A donor in a prolate valley and a parabolic well

The masses along x, y and z are 1, 1 and 2. In effective atomic units H = ½p_x² + ½p_y² + 0.25p_z² + 0.0625z² − 1/r. Enclose E, the lowest level with L_z = m = 1 and even parity under z → −z, in the 3D continuum.

Bounds are rounded outwards (lower ones down, upper ones up). Gaps and percentages come from the printed numbers.

Without the attraction the spectrum starts at E₀ = 0.125, the zero-point energy of the well.

Lowering every inverse mass to 0.5 and dropping the harmonic term leaves a Coulomb level with n = 2, so E ≥ −1/(2·0.5·2²) ≥ −0.2500. The kinetic energy contains 0.25(p_x² + p_y² + p_z²) and 0.25(p_x² + p_y²). Each can take part of the charge, as a Coulomb problem in 3 and 2 dimensions with n ≥ 2 and 3/2. Shares in the ratio 2 : 1.125 give E ≥ −1/6.25 ≥ −0.1600. From above, the trial function r e^(−λr) with nℓ = 2p has ⟨H⟩ = 0.45λ² − 0.5λ + 0.09375/λ², and λ = 0.87 gives E ≤ 0.0295.

To prove E ≥ ε, show that H − ε has no negative eigenvalue. For a share t of the kinetic energy, write H − ε = [t(p² + λ²)/2 − 1/r] + W. The bracket is diagonal in the Sturmians, which are Coulomb functions with the common exponent λ and ⟨1/r⟩ = 1. Its entries are tλn − 1, with n = radial nodes + ℓ + 1, so only the first few are negative. W is a sum of squares ‖Xψ‖². Projecting each Xψ on a few Sturmians can only lower it, and leaves a finite matrix (Bazley–Fox).

Take t = 0.5, λ = 0.69 and ε = −0.1191, so that W = 0.25(p_x² + p_y²) + 0.0625z² + 0.000075. Drop the last term, which is positive. Let c₁ to c₈ be ψ's coefficients on (nℓ) = 2p, 3p, 4p, 4f, 5p, 5f, 6p, 6f. The bracket is nonnegative on all others, and on these it gives
  −0.31c₁² + 0.035c₂² + 0.38c₃² + 0.38c₄² + 0.725c₅² + 0.725c₆² + 1.07c₇² + 1.07c₈².
Projected on n ≤ 4, the term in p_x² + p_y² adds
  0.2683(c₁ + (3/7)c₂ − (2√10/35)c₃ + 0.3794c₄ − (3√5/70)c₅ + (6√30/245)c₆)²
  + 0.2957(c₂ + (√10/10)c₃ − (√15/210)c₄ − (√5/10)c₅ + (2√30/35)c₆)²
  + 0.2070(c₃ − (√6/42)c₄ + (√2/2)c₅ − (2√3/21)c₆)²
  + 0.09857(c₄ + (√2/4)c₆)²
  + 0.08625(c₅)²
  + 0.08625(c₆)².
The term in z² adds
  0.5708(c₁ − (3/2)c₂ + (3√10/10)c₃ + (8√15/15)c₄ − (√5/10)c₅ − (2√30/15)c₆)²
  + 0.9988(c₂ − (3√10/5)c₃ − 1.180c₄ + (3√5/5)c₅ + 2.295c₆ − (2√35/35)c₇ − (8√15/35)c₈)².
The sum has the diagonal 0.529, 2.66, 4.73, 4.34, 2.76, 6.43, 1.18, 1.85. Eliminating c₈ down to c₁ gives the pivots 1.85, 1.14, 4.03, 1.21, 2.39, 0.949, 0.580, 0.011. With no negative pivots, E ≥ −0.1191.

Now every square is projected on n ≤ N + 1 and ℓ ≤ max ℓ + 1. The upper bound is Rayleigh–Ritz's on n ≤ N, with its own λ, and both are checked in interval arithmetic.
N | max ℓ | functions | λ | t | lower | upper | gap/binding | seconds, given λ
2 | 1 | 1 | 1 | 0.29 | −0.096 | 0.030 | 0.68 | 0.03
3 | 2 | 2 | 1.2 | 0.22 | −0.091 | 0.021 | 0.61 | 0.05
4 | 3 | 4 | 1.1 | 0.22 | −0.0685 | −0.040 | 0.15 | 0.04
6 | 5 | 9 | 1.1 | 0.21 | −0.0623 | −0.0538 | 0.046 | 0.03
8 | 7 | 16 | 1.5 | 0.13 | −0.06048 | −0.0578 | 0.014 | 0.03
11 | 10 | 30 | 1.5 | 0.13 | −0.06001 | −0.05937 | 0.0035 | 0.03
15 | 14 | 56 | 1.5 | 0.13 | −0.059896 | −0.059831 | 3.5e-4 | 0.04
21 | 18 | 108 | 2 | 0.082 | −0.05988519 | −0.0598783 | 3.7e-5 | 0.04
29 | 22 | 198 | 2.5 | 0.054 | −0.05988441 | −0.05988359 | 4.4e-6 | 0.08
41 | 28 | 378 | 3 | 0.038 | −0.059884330 | −0.059884291 | 2.1e-7 | 0.2
The binding energy obeys 0.184884291 ≤ E₀ − E ≤ 0.184884330, and relative gaps use its lower end. The earlier lower bounds fall short of the best upper one by 103% (heaviest mass), 54% (split charge) and 32% (the worked projection).

At N = 21 and ε = −0.05988519, W = 0.459(p_x² + p_y²) + 0.209|p_z − ½iz|² + 0.01025z² + 0.00038519. Without the term in p_x² + p_y², the bound is −0.95; without |p_z − ½iz|², the bound is −0.0663; without z², the bound is −0.0692.

Keeping only the lowest angular momenta, at N = 21 and the same λ, with t searched afresh:
max ℓ | its weight in ψ at N = 41 (uncertified) | lower | upper
1 | 0.8338 | −0.079 | 0.018
3 | 0.1328 | −0.0643 | −0.041
5 | 0.0259 | −0.0611 | −0.0545
7 | 0.0057 | −0.06019 | −0.0582
9 | 0.0013 | −0.059971 | −0.05937

The best Ritz function's moments (uncertified), with the first trial's in brackets, are ⟨1/r⟩ ≈ 0.338 (0.435), ⟨x² + y²⟩ ≈ 15.7 (7.93), ⟨z²⟩ ≈ 0.871 (1.98), ⟨p_x² + p_y²⟩ ≈ 0.301 (0.606) and ⟨p_z²⟩ ≈ 0.291 (0.151).

Other levels, bounded the same way:
sector | level | lower | upper | level − E ≥ | ≤
m = 0, even in z | 1 | −0.59564 | −0.59563 | −0.53576 | −0.53574
m = 2, even in z | 1 | 0.04803 | 0.04808 | 0.10791 | 0.10797

Varying the coefficient of z²:
coefficient of z² | E₀ | binding at least | at most
0.01 | 0.05 | 0.16996 | 0.16999
0.04 | 0.1 | 0.18126 | 0.18127
0.0625 | 0.125 | 0.18488 | 0.18489
0.16 | 0.2 | 0.19217 | 0.19218